Two-sided Dirac bounds for a muon bound to a hollow Zr nucleus

In the continuum in three dimensions (ħ = c = 1, unit mass), the radial Dirac equations are G′ + κG/r = (1 + E − V)F and F′ − κF/r = (1 − E + V)G, with V = −0.292/2.2 for r < 2.2 and −0.292/r beyond. This models a fixed nucleus with Z = 40, with rounded parameters and no other forces, and mc² is taken as 105.7 MeV. Bound the lowest level above −1 for κ = −1 (1s1/2), κ = −2 (2p3/2) and κ = 1 (2p1/2). Errors are relative to the binding energy 1 − E.

Bounds are rounded outwards (lower ones down, upper ones up). Errors come from the printed numbers.

Eliminating F shows that Q = ∫[(G′ + κG/r)²/(1 + E − V) + (1 − E + V)G²] dr vanishes on an eigenfunction. Its denominator is positive for E > −1, as V ≤ 0. Completing the square with any guess y(r) for −F/G gives Q ≥ ∫(1 + y²)(L − E)G² dr, where L = V + (1 − y² + y′ − 2κy/r)/(1 + y²). So E ≥ inf L. Since Q falls as E rises, any G with Q < 0 at a trial energy under 1 puts a level below it (Talman's minimax). Averages are taken in G². From a simple start, and with coefficients from convex optimization, each step adds the term that does best and can be rounded and proved in interval arithmetic, with near ties going to the shorter formula. A few of the others, picked by rank, are compared with it, using unrounded and uncertified optima. The tables give L at a few radii, the lower bound's error, and the time to round and prove it. Errors are measured from the middle of a validated node count's interval.

Take κ = −1 (1s1/2). As V ≥ −0.292/r, E ≥ √(1 − 0.292²) ≥ 0.9564 (26%).
1. With y = 0.15, L = V + (0.9775 + 0.3/r)/1.0225 ≥ 0.9559, tightest at r = ∞.
2. Adding r/√(4 + r²) removes 50% of the error. That gain would be 85% as large with e^(−r) and under 1% with r/(2 + r). The constant drops out. With y = 0.141r/√(4 + r²), y′ + 2y/r = 0.282(6 + r²)/(4 + r²)^(3/2) and L ≥ 0.9606, tightest at r ≈ 2.2 and 19.
A node count gives 0.9652738 < E < 0.9652739.
step | L(1) | L(3) | L(5.7) | L(9.7) | L(20) | error | time
1 | 1.1167 | 0.9565 | 0.9562 | 0.9561 | 0.9561 | 27% | 30 ms
2 | 1.0352 | 0.9645 | 0.9624 | 0.9610 | 0.9606 | 13% | 60 ms
G = r e^(−0.22r) has ⟨V⟩ ≈ −0.0579108 and ⟨0.22²/(1.96601 − V)⟩ ≈ 0.0239203, whose sum is below −0.03399, so E ≤ 0.96601 (2.1%). G = r e^(−0.269√(r² + 9)) has ⟨V⟩ ≈ −0.06057718 and ⟨(0.269r/√(9 + r²))²/(1.9653 − V)⟩ ≈ 0.02587648, whose sum is below −0.0347, so E ≤ 0.9653 (0.075%). The Schrödinger equation gives about 0.965492, rest mass included, which these bounds exclude even without the node count.

Take κ = −2 (2p3/2). As V ≥ −0.292/r, E ≥ √(1 − (0.292/2)²) ≥ 0.989284 (0.19%).
1. With y = 0.073394, y′ + 4y/r = 0.293576/r and L ≥ 0.989284, tightest at r = ∞.
A node count gives 0.98930459 < E < 0.98930460.
step | L(4) | L(9.5) | L(16) | L(25) | L(40) | error | time
1 | 0.989285 | 0.989285 | 0.989285 | 0.989284 | 0.989284 | 0.19% | 10 ms
G = r² e^(−0.15r) has ⟨V⟩ ≈ −0.021877540 and ⟨0.15²/(1.9893103 − V)⟩ ≈ 0.011187834, whose sum is below −0.0106897, so E ≤ 0.9893103 (0.053%). G = r^2.01 e^(−0.148r) has ⟨V⟩ ≈ −0.021480376 and ⟨(0.01/r − 0.148)²/(1.9893056 − V)⟩ ≈ 0.010785970, whose sum is below −0.0106944, so E ≤ 0.9893056 (0.0094%).

Take κ = 1 (2p1/2).
1. With y = −1.406/r + 0.071, y′ − 2y/r = 4.218/r² − 0.142/r and L ≥ 0.98877, tightest at r ≈ 15.
2. Adding r/(0.5 + r) removes 81% of the error. That gain would be 99.5% as large with r/(25 + r²). With y = −0.8/r − 1.323 + 1.3972r/(0.5 + r), y′ − 2y/r = 2.4/r² + 2.646/r − 2.7944(1 + 4r)/(1 + 2r)² and L ≥ 0.989043, tightest at r ≈ 9.7 and ∞.
3. Adding e^(−2r) removes 46% of the error. That gain would be 44% as large with r e^(−2r). With y = −0.96/r − 0.989 + 1.0628r/(0.5 + r) − 0.96e^(−2r), y′ − 2y/r = 2.88/r² + 1.978/r − 2.1256(1 + 4r)/(1 + 2r)² + 1.92(1 + r)e^(−2r)/r and L ≥ 0.989072, tightest at r ≈ 4.9 and 15.
A node count gives 0.98910549 < E < 0.98910550.
step | L(4) | L(9.1) | L(15) | L(24) | L(40) | error | time
1 | 0.99260 | 0.98915 | 0.98878 | 0.98893 | 0.98922 | 3.1% | 90 ms
2 | 0.989141 | 0.989044 | 0.989047 | 0.989051 | 0.989053 | 0.57% | 0.2 s
3 | 0.989150 | 0.989087 | 0.989072 | 0.989083 | 0.989104 | 0.31% | 0.2 s
G = r² e^(−0.15r) has ⟨V⟩ ≈ −0.021877540 and ⟨(3/r − 0.15)²/(1.9891085 − V)⟩ ≈ 0.010986037, whose sum is below −0.0108915, so E ≤ 0.9891085 (0.028%). G = r^1.98 e^(−0.149r) has ⟨V⟩ ≈ −0.021949746 and ⟨(2.98/r − 0.149)²/(1.9891079 − V)⟩ ≈ 0.011057551, whose sum is below −0.0108921, so E ≤ 0.9891079 (0.022%).

Without the node counts, the best bounds above put E(−2) − E(−1) between 2.53 and 3.04 MeV, and E(1) − E(−2) between −0.0247 and −0.0186 MeV, which fixes the sign of this spin–orbit splitting.